H₄³⁺ as a rectangle, lowest π state: a lower bound from the local energy of a combination of Slater functions

An electron moves around these fixed nuclei, with positions (x, y, z) in bohr:
  1: charge 1 at (5.6, 4, 0)
  2: charge 1 at (5.6, −4, 0)
  3: charge 1 at (−5.6, 4, 0)
  4: charge 1 at (−5.6, −4, 0)
E is the lowest level that is odd in z. In atomic units, without the constant repulsion between the nuclei, H = −∇²/2 + V, where V is the sum over the nuclei of −(charge)/(distance from the nucleus). The lowest such state is χ = z times a positive function, as it has no nodes beyond those that its symmetry forces. Since ∇²χ = 0, ∇²(χf) = χΔf, where Δf = ∇²f + 2∇χ·∇f/χ.
A variational calculation with many Gaussians gives E ≈ −0.4353 (computed). The task is to prove a lower bound without a basis set.

Terms that are alike share a coefficient, and are written as sums:
  Σ is over all the nuclei
  Σ_K is over the pairs (1, 2) and (3, 4), 8.0 apart
  Σ_L is over the pairs (1, 3) and (2, 4), 11 apart
  Σ_M is over the pairs (1, 4) and (2, 3), 14 apart
Inside a sum, a is the electron's distance from the first nucleus and b from the second. So |∇a| = 1 and Δa = 4/a, and c = ∇a·∇b is the cosine of the angle between the directions to the two nuclei. Also r² = x² + y² + z².

For a positive function P, which may have cusps but no kink across a surface, the local energy of φ = χP is
  W = Hφ/φ = V − ΔP/(2P).
For any state ψ of this symmetry, integration by parts gives ⟨ψ|H − W|ψ⟩ = ∫|∇ψ − ψ∇φ/φ|²/2 ≥ 0, so E ≥ inf W (Barta's inequality). If P is a linear combination of fixed functions, W ≥ a given bound is one linear constraint on the coefficients for each point, so the best bound comes from linear programs, and needs no integrals. Only a few constraints are active. Adding a multiple of f to P changes W at the rate ((V − W)f − Δf/2)/P. The sum of these rates, weighted by the active constraints' Lagrange multipliers, is the rate at which the best bound starts to change, so it gives the coefficient's sign. The exception is an f that outgrows P far away, as a negative coefficient would then make P negative. Limits are for ε → 0⁺. Where W diverges, the constraint is that its leading coefficient is not negative, and the rates are those of that coefficient. The rates use the printed coefficients. Multipliers and optimized values are only computed. The multipliers add up to 1, apart from those where W diverges, and negligible ones are left out. “Proved” means that P > 0 and W ≥ the bound were verified for all configurations by interval arithmetic on boxes, with 1/r as a coordinate far away, and with each pole bounded through its coefficient. Proved bounds are rounded down, and the gaps and their percentages come from the bounds and E as printed.

Far away, W tends to −k²/2 if P falls off as exp(−kr), so the bound can only approach E if k ≤ √(−2E) ≈ 0.933. Start with equal orbitals on all the nuclei, P = Σ(exp(−0.85a)). At a nucleus, W has a pole with coefficient 1.7/P minus the charge. For one nucleus of each kind:
  nucleus 1: P ≈ 1.001, coefficient 0.698
No pole is negative, and E ≥ −0.7 is proved, which leaves a gap of 0.26 to the computed E. W is lowest at (0, 0, 0), 6.9 from nuclei 1, 2, 3 and 4, which is constraint (1).

Each new term comes from a scan of simple ones, with exponents and constants sized from the variational calculation. Every candidate in turn is added, with all the coefficients roughly optimized, and is set aside if that fails or makes them very large. One of the rest is picked by how close its bound comes to the computed E, with a penalty for a long formula. The other candidates shown are sampled afterwards, favouring those that gain, but leaving out any that beat it or nearly tie. Pairs of the candidates shown are tried too, though some may be skipped. A pair is kept only if it looks clearly better than those tried that include the term picked and have no tiny coefficient. The search also tries dropping a term that it added earlier. These tries are reported only when they are adopted.

Round 1. About 70 candidates are tried for a term βf, including these:
  f = Σ_L(ab exp(−0.75a − 0.75b)), Δf = Σ_L((4a/b + 4b/a − 1.5a(3 + c) − 1.5b(3 + c) + 2c + 1.125ab(1 + c)) exp(−0.75a − 0.75b)).
  f = Σ_K(exp(−0.75a − 0.75b)), Δf = Σ_K((−3/a − 3/b + 1.125 + 1.125c) exp(−0.75a − 0.75b)).
  f = Σ_M((a + b) exp(−0.425a − 0.425b)), Δf = Σ_M((4/a − 1.7(a + b)/a + 4/b − 1.7(a + b)/b − 1.7(1 + c) + 0.36125(1 + c)(a + b)) exp(−0.425a − 0.425b)). It outgrows P far away, so β ≥ 0.
  f = Σ_L((a + b)² exp(−0.425a − 0.425b)), Δf = Σ_L((8(a + b)/a − 1.7(a + b)²/a + 8(a + b)/b − 1.7(a + b)²/b + 4(1 + c) − 3.4(1 + c)(a + b) + 0.36125(1 + c)(a + b)²) exp(−0.425a − 0.425b)). It outgrows P far away, so β ≥ 0.
With all the coefficients optimized again:
  f | rate at (1) | best β | bound
  Σ_L(ab exp(−0.75a − 0.75b)) | 0.065 | 3.1 | −0.624
  Σ_K(exp(−0.75a − 0.75b)) | −0.0011 | −3.0 | −0.692
  Σ_M((a + b) exp(−0.425a − 0.425b)) | 2.2 | 20 | −0.536
  Σ_L((a + b)² exp(−0.425a − 0.425b)) | 22 | 1.0 | −0.582
Keep Σ_M((a + b) exp(−0.425a − 0.425b)), so that P = Σ(exp(−0.85a)) + β Σ_M((a + b) exp(−0.425a − 0.425b)).
With β = 20, E ≥ −0.537 is proved, which leaves a gap of 0.10.
At the optimum, the active constraint is:
  (1) (7.1, 0.8, 0), 3.5 from nucleus 1: multiplier 1

Round 2. About 70 candidates are tried for a term γf, including these:
  f = Σ_K(exp(−0.425a − 0.425b)), Δf = Σ_K((−1.7/a − 1.7/b + 0.36125(1 + c)) exp(−0.425a − 0.425b)).
  f = Σ_L((a + b) exp(−0.425a − 0.425b)), Δf = Σ_L((4/a − 1.7(a + b)/a + 4/b − 1.7(a + b)/b − 1.7(1 + c) + 0.36125(1 + c)(a + b)) exp(−0.425a − 0.425b)).
  f = x² exp(−0.85√(20 + r²))/(20 + r²), Δf = (2/(20 + r²) − 7.65x²/((20 + r²)√(20 + r²)) − 18x²/(20 + r²)² + 0.7225r²x²/(20 + r²)² + 4.25r²x²/((20 + r²)²√(20 + r²)) + 8r²x²/(20 + r²)³) exp(−0.85√(20 + r²)).
  f = Σ_K((a − b)² exp(−0.425a − 0.425b)), Δf = Σ_K((8(a − b)/a − 1.7(a − b)²/a − 8(a − b)/b − 1.7(a − b)²/b + 4(1 − c) + 0.36125(1 + c)(a − b)²) exp(−0.425a − 0.425b)).
  f = x² exp(−0.85√(50 + r²))/(50 + r²), Δf = (2/(50 + r²) − 7.65x²/((50 + r²)√(50 + r²)) − 18x²/(50 + r²)² + 0.7225r²x²/(50 + r²)² + 4.25r²x²/((50 + r²)²√(50 + r²)) + 8r²x²/(50 + r²)³) exp(−0.85√(50 + r²)).
  f = Σ_M(b exp(−0.85a) + a exp(−0.85b)), Δf = Σ_M((4/b − 3.4b/a + 0.7225b − 1.7c) exp(−0.85a) + (4/a − 3.4a/b + 0.7225a − 1.7c) exp(−0.85b)).
With all the coefficients optimized again:
  f | rate at (1) | best γ | bound
  Σ_K(exp(−0.425a − 0.425b)) | 0.015 | 3.5 | −0.469
  Σ_L((a + b) exp(−0.425a − 0.425b)) | −0.0030 | −1.4 | −0.532
  x² exp(−0.85√(20 + r²))/(20 + r²) | −0.000019 | −140 | −0.534
  Σ_K((a − b)² exp(−0.425a − 0.425b)) | −0.13 | −0.079 | −0.496
  x² exp(−0.85√(50 + r²))/(50 + r²) | 0.0000094 | 1100 | −0.521
  Σ_M(b exp(−0.85a) + a exp(−0.85b)) | −0.024 | no gain (meaning under about 1% of what is left to gain)
Keep Σ_K(exp(−0.425a − 0.425b)), so that P = Σ(exp(−0.85a)) + β Σ_M((a + b) exp(−0.425a − 0.425b)) + γ Σ_K(exp(−0.425a − 0.425b)).
With γ = 3 and β = 5, E ≥ −0.47 is proved, which leaves a gap of 0.035.
At the optimum, the active constraints are:
  (1) (2.9, 7.2, 0), 4.2 from nucleus 1: multiplier 0.6
  (2) (7.6, 3, 4), 4.6 from nucleus 1: multiplier 0.4

Round 3. So far k = 0.85. Try other values in P = Σ(exp(−ka)) + β Σ_M((a + b) exp(−0.5ka − 0.5kb)) + γ Σ_K(exp(−0.5ka − 0.5kb)), optimizing the coefficients for each:
  k = 0.67: −0.490
  k = 0.74: −0.477
  k = 0.81: −0.465
  k = 0.85: −0.469
  k = 0.87: −0.476
  k = 0.93: −0.507
Keep k = 0.81, so that P = Σ(exp(−0.81a)) + β Σ_M((a + b) exp(−0.405a − 0.405b)) + γ Σ_K(exp(−0.405a − 0.405b)).
With γ = 3 and β = 4, E ≥ −0.466 is proved, which leaves a gap of 0.031.
At the optimum, the active constraints are:
  (1) (2.5, 5.3, 0), 3.4 from nucleus 1: multiplier 0.8
  (2) (4.7, 1.5, 1.8), 3.2 from nucleus 1: multiplier 0.2

Round 4. About 70 candidates are tried for a term δf, including these:
  f = z² exp(−0.81√(50 + r²))/(50 + r²), Δf = (6/(50 + r²) − 7.29z²/((50 + r²)√(50 + r²)) − 18z²/(50 + r²)² + 0.6561r²z²/(50 + r²)² + 4.05r²z²/((50 + r²)²√(50 + r²)) + 8r²z²/(50 + r²)³) exp(−0.81√(50 + r²)).
  f = Σ_M((a − b)² exp(−0.405a − 0.405b)), Δf = Σ_M((8(a − b)/a − 1.62(a − b)²/a − 8(a − b)/b − 1.62(a − b)²/b + 4(1 − c) + 0.32805(1 + c)(a − b)²) exp(−0.405a − 0.405b)).
  f = Σ_K(b² exp(−0.81a) + a² exp(−0.81b)), Δf = Σ_K((10 − 3.24b²/a + 0.6561b² − 3.24bc) exp(−0.81a) + (10 − 3.24a²/b + 0.6561a² − 3.24ac) exp(−0.81b)). It outgrows P far away, so δ ≥ 0.
  f = Σ_L(b² exp(−0.81a) + a² exp(−0.81b)), Δf = Σ_L((10 − 3.24b²/a + 0.6561b² − 3.24bc) exp(−0.81a) + (10 − 3.24a²/b + 0.6561a² − 3.24ac) exp(−0.81b)). It outgrows P far away, so δ ≥ 0.
  f = Σ_M(b² exp(−0.81a) + a² exp(−0.81b)), Δf = Σ_M((10 − 3.24b²/a + 0.6561b² − 3.24bc) exp(−0.81a) + (10 − 3.24a²/b + 0.6561a² − 3.24ac) exp(−0.81b)). It outgrows P far away, so δ ≥ 0.
  f = Σ(a³ exp(−0.81a)), Δf = Σ((18a − 8.1a² + 0.6561a³) exp(−0.81a)). It outgrows P far away, so δ ≥ 0.
  f = Σ_L(exp(−0.405a − 0.405b)/(a + b)), Δf = Σ_L((−1.62/(a(a + b)) − 1.62/(b(a + b)) + 0.32805(1 + c)/(a + b) − 4/(a(a + b)²) − 4/(b(a + b)²) + 1.62(1 + c)/(a + b)² + 4(1 + c)/(a + b)³) exp(−0.405a − 0.405b)).
With all the coefficients optimized again:
  f | rates at (1), (2) | weighted sum | best δ | bound
  z² exp(−0.81√(50 + r²))/(50 + r²) | −0.000087, −0.000072 | −0.000084 | −120 | −0.4561
  Σ_M((a − b)² exp(−0.405a − 0.405b)) | 0.063, 0.039 | 0.058 | 0.44 | −0.4547
  Σ_K(b² exp(−0.81a) + a² exp(−0.81b)) | 1.7, −2.4 | 0.88 | 0.0011 | −0.4643
  Σ_L(b² exp(−0.81a) + a² exp(−0.81b)) | −4.3, −2.2 | −3.9 | no gain
  Σ_M(b² exp(−0.81a) + a² exp(−0.81b)) | −2.6, −4.4 | −3.0 | no gain
  Σ(a³ exp(−0.81a)) | −1.2, −1.5 | −1.3 | no gain
  Σ_L(exp(−0.405a − 0.405b)/(a + b)) | 0.00078, −0.000060 | 0.00061 | 26 | −0.4596
Keep Σ_M((a − b)² exp(−0.405a − 0.405b)), so that P = Σ(exp(−0.81a)) + β Σ_M((a + b) exp(−0.405a − 0.405b)) + γ Σ_K(exp(−0.405a − 0.405b)) + δ Σ_M((a − b)² exp(−0.405a − 0.405b)).
With δ = 0.4, γ = 5 and β = 4.5, E ≥ −0.455 is proved, which leaves a gap of 0.020.
At the optimum, the active constraints are:
  (1) (7.8, 3.8, 3.6), 4.2 from nucleus 1: multiplier 0.61
  (2) (0, 6.1, 0), 6.0 from nuclei 1 and 3: multiplier 0.31
  (3) (2, 6.8, 0), 4.6 from nucleus 1: multiplier 0.08

Round 5. About 70 candidates are tried for a term ηf, including these:
  f = Σ_L((a + b)² exp(−0.405a − 0.405b)), Δf = Σ_L((8(a + b)/a − 1.62(a + b)²/a + 8(a + b)/b − 1.62(a + b)²/b + 4(1 + c) − 3.24(1 + c)(a + b) + 0.32805(1 + c)(a + b)²) exp(−0.405a − 0.405b)). It outgrows P far away, so η ≥ 0.
  f = y² exp(−1.5√(20 + r²)), Δf = (2 + 2.25r²y²/(20 + r²) + 1.5r²y²/((20 + r²)√(20 + r²)) − 13.5y²/√(20 + r²)) exp(−1.5√(20 + r²)).
  f = Σ(a exp(−3a)), Δf = Σ((4/a − 18 + 9a) exp(−3a)).
  f = Σ_M(exp(−0.81b)/(10 + a) + exp(−0.81a)/(10 + b)), Δf = Σ_M((−3.24/(a(10 + b)) + 0.6561/(10 + b) − 4/(b(10 + b)²) + 1.62c/(10 + b)² + 2/(10 + b)³) exp(−0.81a) + (−3.24/(b(10 + a)) + 0.6561/(10 + a) − 4/(a(10 + a)²) + 1.62c/(10 + a)² + 2/(10 + a)³) exp(−0.81b)).
  f = Σ(a exp(−1.5a)), Δf = Σ((4/a − 9 + 2.25a) exp(−1.5a)).
With all the coefficients optimized again:
  f | rates at (1), (2), (3) | weighted sum | best η | bound
  Σ_L((a + b)² exp(−0.405a − 0.405b)) | 0.0034, 0.59, 0.57 | 0.23 | 0.037 | −0.4514
  y² exp(−1.5√(20 + r²)) | −0.00000923, 0.0000405, −0.000144 | −0.0000046 | no gain
  Σ(a exp(−3a)) | −0.00030, −0.0000034, −0.000092 | −0.00019 | no gain
  Σ_M(exp(−0.81b)/(10 + a) + exp(−0.81a)/(10 + b)) | 0.000063, −0.00043, −0.00024 | −0.00011 | −22 | −0.4478
  Σ(a exp(−1.5a)) | −0.014, −0.0042, −0.0094 | −0.011 | −0.46 | −0.4508
Keep Σ_M(exp(−0.81b)/(10 + a) + exp(−0.81a)/(10 + b)), so that P = Σ(exp(−0.81a)) + β Σ_M((a + b) exp(−0.405a − 0.405b)) + γ Σ_K(exp(−0.405a − 0.405b)) + δ Σ_M((a − b)² exp(−0.405a − 0.405b)) + η Σ_M(exp(−0.81b)/(10 + a) + exp(−0.81a)/(10 + b)).
With η = −21.6, δ = 0.2, γ = 1.1 and β = 1.16, E ≥ −0.4482 is proved, which leaves a gap of 0.013.
At the optimum, the active constraints are:
  (1) (6.16, 2.96, 2.8), 3.0 from nucleus 1: multiplier 0.48
  (2) (0, 5.7, 0), 5.9 from nuclei 1 and 3: multiplier 0.41
  (3) (0, 0, 0), 6.9 from nuclei 1, 2, 3 and 4: multiplier 0.1
  (4) (4.3, 3.8, 0), 1.3 from nucleus 1: multiplier 0.01

Round 6. About 60 candidates are tried for a term ζf, including these:
  f = exp(−1.5√(20 + r²)), Δf = (2.25r²/(20 + r²) + 1.5r²/((20 + r²)√(20 + r²)) − 7.5/√(20 + r²)) exp(−1.5√(20 + r²)).
  f = Σ_L(exp(−0.405a − 0.405b)), Δf = Σ_L((−1.62/a − 1.62/b + 0.32805(1 + c)) exp(−0.405a − 0.405b)).
  f = Σ_K(b² exp(−0.81a) + a² exp(−0.81b)). It outgrows P far away, so ζ ≥ 0.
  f = Σ_K(ab exp(−0.405a − 0.405b)), Δf = Σ_K((4a/b + 4b/a − 0.81a(3 + c) − 0.81b(3 + c) + 2c + 0.32805ab(1 + c)) exp(−0.405a − 0.405b)). It outgrows P far away, so ζ ≥ 0.
  f = Σ_M((a − b) exp(−0.81a) + (b − a) exp(−0.81b)), Δf = Σ_M((4/a − 3.24(a − b)/a − 4/b + 1.62(c − 1) + 0.6561(a − b)) exp(−0.81a) + (−4/a + 4/b − 3.24(b − a)/b + 1.62(c − 1) + 0.6561(b − a)) exp(−0.81b)).
  f = z² exp(−0.81√(50 + r²))/(50 + r²).
With all the coefficients optimized again:
  f | rates at (1), (2), (3), (4) | weighted sum | best ζ | bound
  exp(−1.5√(20 + r²)) | −0.000019, −0.00011, 0.0069, −0.000077 | 0.00064 | 1.4 | −0.4473
  Σ_L(exp(−0.405a − 0.405b)) | −0.0024, 0.029, −0.00052, 0.0031 | 0.011 | 0.19 | −0.4470
  Σ_K(b² exp(−0.81a) + a² exp(−0.81b)) | −2.9, −2.4, −1.5, 21 | −2.3 | no gain
  Σ_K(ab exp(−0.405a − 0.405b)) | −0.11, −0.12, −0.14, −1.1 | −0.13 | no gain
  Σ_M((a − b) exp(−0.81a) + (b − a) exp(−0.81b)) | −0.21, 0.49, 0.20, −5.1 | 0.069 | 0.0052 | −0.4475
  z² exp(−0.81√(50 + r²))/(50 + r²) | −0.000098, −0.00044, −0.0016, −0.00011 | −0.00039 | −13 | −0.4443
Keep z² exp(−0.81√(50 + r²))/(50 + r²), so that P = Σ(exp(−0.81a)) + β Σ_M((a + b) exp(−0.405a − 0.405b)) + γ Σ_K(exp(−0.405a − 0.405b)) + δ Σ_M((a − b)² exp(−0.405a − 0.405b)) + η Σ_M(exp(−0.81b)/(10 + a) + exp(−0.81a)/(10 + b)) + ζz² exp(−0.81√(50 + r²))/(50 + r²).
With ζ = −10, η = −21.8, δ = 0.2, γ = 1.13 and β = 1.02, E ≥ −0.4448 is proved, which leaves a gap of 0.0095.
At the optimum, the active constraints are:
  (1) (6.2, 2.9, 3.2), 3.4 from nucleus 1: multiplier 0.57
  (2) (0, 6.4, 0), 6.1 from nuclei 1 and 3: multiplier 0.24
  (3) (0, 0, 3.6), 7.8 from nuclei 1, 2, 3 and 4: multiplier 0.16
  (4) (4.1, 4.1, 0), 1.5 from nucleus 1: multiplier 0.03

Round 7. About 60 candidates are tried for a term κf, including these:
  f = Σ(exp(−0.81a)/(5 + a)), Δf = Σ((−3.24/(a(5 + a)) + 0.6561/(5 + a) − 4/(a(5 + a)²) + 1.62/(5 + a)² + 2/(5 + a)³) exp(−0.81a)).
  f = Σ(exp(−0.81a)/(10 + a)), Δf = Σ((−3.24/(a(10 + a)) + 0.6561/(10 + a) − 4/(a(10 + a)²) + 1.62/(10 + a)² + 2/(10 + a)³) exp(−0.81a)).
  f = Σ_M((a − b) exp(−0.81a) + (b − a) exp(−0.81b)).
  f = Σ_M(ab exp(−0.75a − 0.75b)), Δf = Σ_M((4a/b + 4b/a − 1.5a(3 + c) − 1.5b(3 + c) + 2c + 1.125ab(1 + c)) exp(−0.75a − 0.75b)).
  f = Σ_L((a − b) exp(−0.81a) + (b − a) exp(−0.81b)), Δf = Σ_L((4/a − 3.24(a − b)/a − 4/b + 1.62(c − 1) + 0.6561(a − b)) exp(−0.81a) + (−4/a + 4/b − 3.24(b − a)/b + 1.62(c − 1) + 0.6561(b − a)) exp(−0.81b)).
  f = Σ_M(b² exp(−0.81a) + a² exp(−0.81b)). It outgrows P far away, so κ ≥ 0.
  f = Σ_K(exp(−0.648a − 0.162b) + exp(−0.162a − 0.648b)), Δf = Σ_K((−2.592/a − 0.648/b + 0.026244(17 + 8c)) exp(−0.648a − 0.162b) + (−0.648/a − 2.592/b + 0.026244(17 + 8c)) exp(−0.162a − 0.648b)).
With all the coefficients optimized again:
  f | rates at (1), (2), (3), (4) | weighted sum | best κ | bound
  Σ(exp(−0.81a)/(5 + a)) | −0.0043, −0.0060, −0.0024, 0.073 | −0.0021 | −0.45 | −0.4439
  Σ(exp(−0.81a)/(10 + a)) | −0.0013, −0.0037, −0.0016, 0.038 | −0.00075 | −1.8 | −0.4437
  Σ_M((a − b) exp(−0.81a) + (b − a) exp(−0.81b)) | 0.13, 0.54, 0.16, −3.9 | 0.11 | 0.017 | −0.4429
  Σ_M(ab exp(−0.75a − 0.75b)) | −0.00035, −0.00052, 0.0018, −0.0011 | −0.000069 | no gain
  Σ_L((a − b) exp(−0.81a) + (b − a) exp(−0.81b)) | −0.022, 0.54, 0.11, −2.3 | 0.066 | 0.012 | −0.4439
  Σ_M(b² exp(−0.81a) + a² exp(−0.81b)) | 0.79, −9.0, −3.0, 27 | −1.4 | no gain
  Σ_K(exp(−0.648a − 0.162b) + exp(−0.162a − 0.648b)) | 0.021, −0.020, −0.017, 0.063 | 0.0063 | 0.12 | −0.4439
Keep Σ_M((a − b) exp(−0.81a) + (b − a) exp(−0.81b)), so that P = Σ(exp(−0.81a)) + β Σ_M((a + b) exp(−0.405a − 0.405b)) + γ Σ_K(exp(−0.405a − 0.405b)) + δ Σ_M((a − b)² exp(−0.405a − 0.405b)) + η Σ_M(exp(−0.81b)/(10 + a) + exp(−0.81a)/(10 + b)) + ζz² exp(−0.81√(50 + r²))/(50 + r²) + κ Σ_M((a − b) exp(−0.81a) + (b − a) exp(−0.81b)).
With κ = 0.017, ζ = −15, η = −16, δ = 0.09, γ = 0.9 and β = 0.84, E ≥ −0.4433 is proved, which leaves a gap of 0.0080.

Round 8. About 60 candidates are tried for a term νf, including these:
  f = Σ_L((a² − b²) exp(−1.5a) + (b² − a²) exp(−1.5b)), Δf = Σ_L((−12a + 6b²/a + 2.25a² − 2.25b² + 6bc) exp(−1.5a) + (6a²/b − 12b − 2.25a² + 6ac + 2.25b²) exp(−1.5b)).
  f = z² exp(−0.81√(20 + r²))/(20 + r²), Δf = (6/(20 + r²) − 7.29z²/((20 + r²)√(20 + r²)) − 18z²/(20 + r²)² + 0.6561r²z²/(20 + r²)² + 4.05r²z²/((20 + r²)²√(20 + r²)) + 8r²z²/(20 + r²)³) exp(−0.81√(20 + r²)).
  f = Σ_L((a² − b²) exp(−3a) + (b² − a²) exp(−3b)), Δf = Σ_L((−24a + 12b²/a + 9a² − 9b² + 12bc) exp(−3a) + (12a²/b − 24b − 9a² + 12ac + 9b²) exp(−3b)).
  f = Σ_K((a − b) exp(−0.81a) + (b − a) exp(−0.81b)), Δf = Σ_K((4/a − 3.24(a − b)/a − 4/b + 1.62(c − 1) + 0.6561(a − b)) exp(−0.81a) + (−4/a + 4/b − 3.24(b − a)/b + 1.62(c − 1) + 0.6561(b − a)) exp(−0.81b)).
  f = Σ_L(exp(−0.405a − 0.405b)/(a + b)).
  f = Σ_L((a − b) exp(−0.81a) + (b − a) exp(−0.81b)).
With all the coefficients optimized again:
  f | best ν | bound
  Σ_L((a² − b²) exp(−1.5a) + (b² − a²) exp(−1.5b)) | −0.00013 | −0.4426
  z² exp(−0.81√(20 + r²))/(20 + r²) | 0.68 | −0.4427
  Σ_L((a² − b²) exp(−3a) + (b² − a²) exp(−3b)) | −0.000091 | −0.4427
  Σ_K((a − b) exp(−0.81a) + (b − a) exp(−0.81b)) | no gain
  Σ_L(exp(−0.405a − 0.405b)/(a + b)) | 2.0 | −0.4410
  Σ_L((a − b) exp(−0.81a) + (b − a) exp(−0.81b)) | no gain
Keep Σ_L(exp(−0.405a − 0.405b)/(a + b)), so that P = Σ(exp(−0.81a)) + β Σ_M((a + b) exp(−0.405a − 0.405b)) + γ Σ_K(exp(−0.405a − 0.405b)) + δ Σ_M((a − b)² exp(−0.405a − 0.405b)) + η Σ_M(exp(−0.81b)/(10 + a) + exp(−0.81a)/(10 + b)) + ζz² exp(−0.81√(50 + r²))/(50 + r²) + κ Σ_M((a − b) exp(−0.81a) + (b − a) exp(−0.81b)) + ν Σ_L(exp(−0.405a − 0.405b)/(a + b)).
With ν = 2, κ = 0.016, ζ = −7, η = −16.56, δ = 0.09, γ = 1.04 and β = 0.67, E ≥ −0.4413 is proved, which leaves a gap of 0.0060.

In all, P = Σ(exp(−0.81a)) + 0.67 Σ_M((a + b) exp(−0.405a − 0.405b)) + 1.04 Σ_K(exp(−0.405a − 0.405b)) + 0.09 Σ_M((a − b)² exp(−0.405a − 0.405b)) − 16.56 Σ_M(exp(−0.81b)/(10 + a) + exp(−0.81a)/(10 + b)) − 7z² exp(−0.81√(50 + r²))/(50 + r²) + 0.016 Σ_M((a − b) exp(−0.81a) + (b − a) exp(−0.81b)) + 2 Σ_L(exp(−0.405a − 0.405b)/(a + b))
gives E ≥ −0.4413. The gap is 1.4% of the binding energy, −E.